7 particles with the Coulomb repulsion 1/r in a periodic 2D cell

7 identical classical particles lie in a periodic cell of area 7, which is a 60° rhombus. They and their images interact by v(r) = 1/r, in a uniform neutralizing background. Enclose e₀, the least value of the energy per particle e.

Bounds, including the one on the difference from the infinite crystal, are rounded outwards (lower ones down, upper ones up). Gaps come from the printed bounds.

The edges are 2.843, 2.843, and the wave exp(2πik·x) with indices (n₁ n₂) has k² = q/6.062, where q = n₁² + n₂² − n₁n₂. Take Ewald's split v = s + w with s = erfc(√π r)/r, and let a hat denote the Fourier transform. Then e = b + ½ Σ s(r) + ½ Σ m ŵ(k). The first sum is over a particle's partners and images, averaged over particles, and the second over k ≠ 0, with m = |Σ exp(2πik·x)|²/49. The constant is b = [−ŝ(0) − w(0)]/2 = −2. Both sums are nonnegative, and a particle's own images give 1.09×10⁻¹², so e₀ ≥ −2.0000.

A Bravais lattice fits if its reciprocal basis has integer indices with determinant ±7. The best found are:
basis | q | first three r (partners) | ½ Σ s | ½ Σ m ŵ | e, at most
(1 3) (3 2) | 7, 7 | 1.075 (6), 1.861 (6), 2.149 (6) | 0.0197421053 | 0.0197421053 | −1.960515789
(1 2) (4 1) | 3, 13 | 0.703 (2), 1.407 (2), 1.464 (4) | 0.1113 | 0.1113 | −1.777
(1 0) (4 7) | 1, 37 | 0.406 (2), 0.812 (2), 1.218 (2) | 0.813 | 0.813 | −0.37
None of 303 numerical descents beats the first.

Following Delsarte and Yudin, move a function g(x) = Σ g_k cos(2πk·x)/7 from the first sum to the second. Both stay nonnegative if g lies below s summed over images and g_k ≥ −ŵ(k), and the bound rises by [g₀ − g(0)]/2. Linear programs find g, and Taylor bounds on boxes prove the inequality. Gaps are relative to the 0.0395 between b and the upper bound. Unused waves have g_k = 0, so their ½ Σ m ŵ is dropped, which is listed for the best trial on the same scale. The relaxed (dual) optimum can give an unused wave an impossible m ≤ −0.002, and the first with k² < 5.5 is named.
q up to | waves | lower bound | gap | dropped | violated | seconds
1 | 6 | −1.9834 | 58% | 50% | m(2 1) = −0.25 | 0.1
4 | 18 | −1.9803 | 50% | 50% | – | 0.1
13 | 54 | −1.96052099 | 0.013% | under 0.1% | – | 0.3 (second of two passes)
19 | 72 | −1.96052096 | 0.013% | under 0.1% | – | 0.05
28 | 108 | −1.960515854 | 0.00016% | under 0.1% | – | 0.08 (second of two passes)
So −1.960515854 ≤ e₀ ≤ −1.960515789. The smallest gaps also reflect the solver's tolerance, which tightens from row to row.

Some waves of the best certificate, with m averaged over those related by symmetry (uncertified; 0 means zero within the solvers' tolerance):
indices | number | q | k | ŵ | ŵ + g_k | m, relaxed | m, trial
(1 1) | 6 | 1 | 0.406 | 0.760 | 0.662 | 0 | 0
(2 1) | 6 | 3 | 0.703 | 0.111 | 0.0369 | 0 | 0
(2 2) | 6 | 4 | 0.812 | 0.0514 | 7.4×10⁻⁵ | 0 | 0
(3 2) | 12 | 7 | 1.075 | 0.00658 | 0 | 0.50 | 0.50
(3 3) | 6 | 9 | 1.218 | 0.00185 | 8.6×10⁻⁵ | 0 | 0
(4 2) | 6 | 12 | 1.407 | 0.000299 | 3.3×10⁻⁵ | 0 | 0
(4 3) | 12 | 13 | 1.464 | 0.000165 | 0.00510 | 0 | 0
(4 4) | 6 | 16 | 1.625 | 2.87×10⁻⁵ | 3.6×10⁻⁵ | 0 | 0
(5 3) | 12 | 19 | 1.770 | 5.14×10⁻⁶ | 2.0×10⁻⁵ | 0 | 0

The infinite triangular crystal has e = −1.960515789. The trial matches that, and nothing in this cell is more than 6.5×10⁻⁸ lower.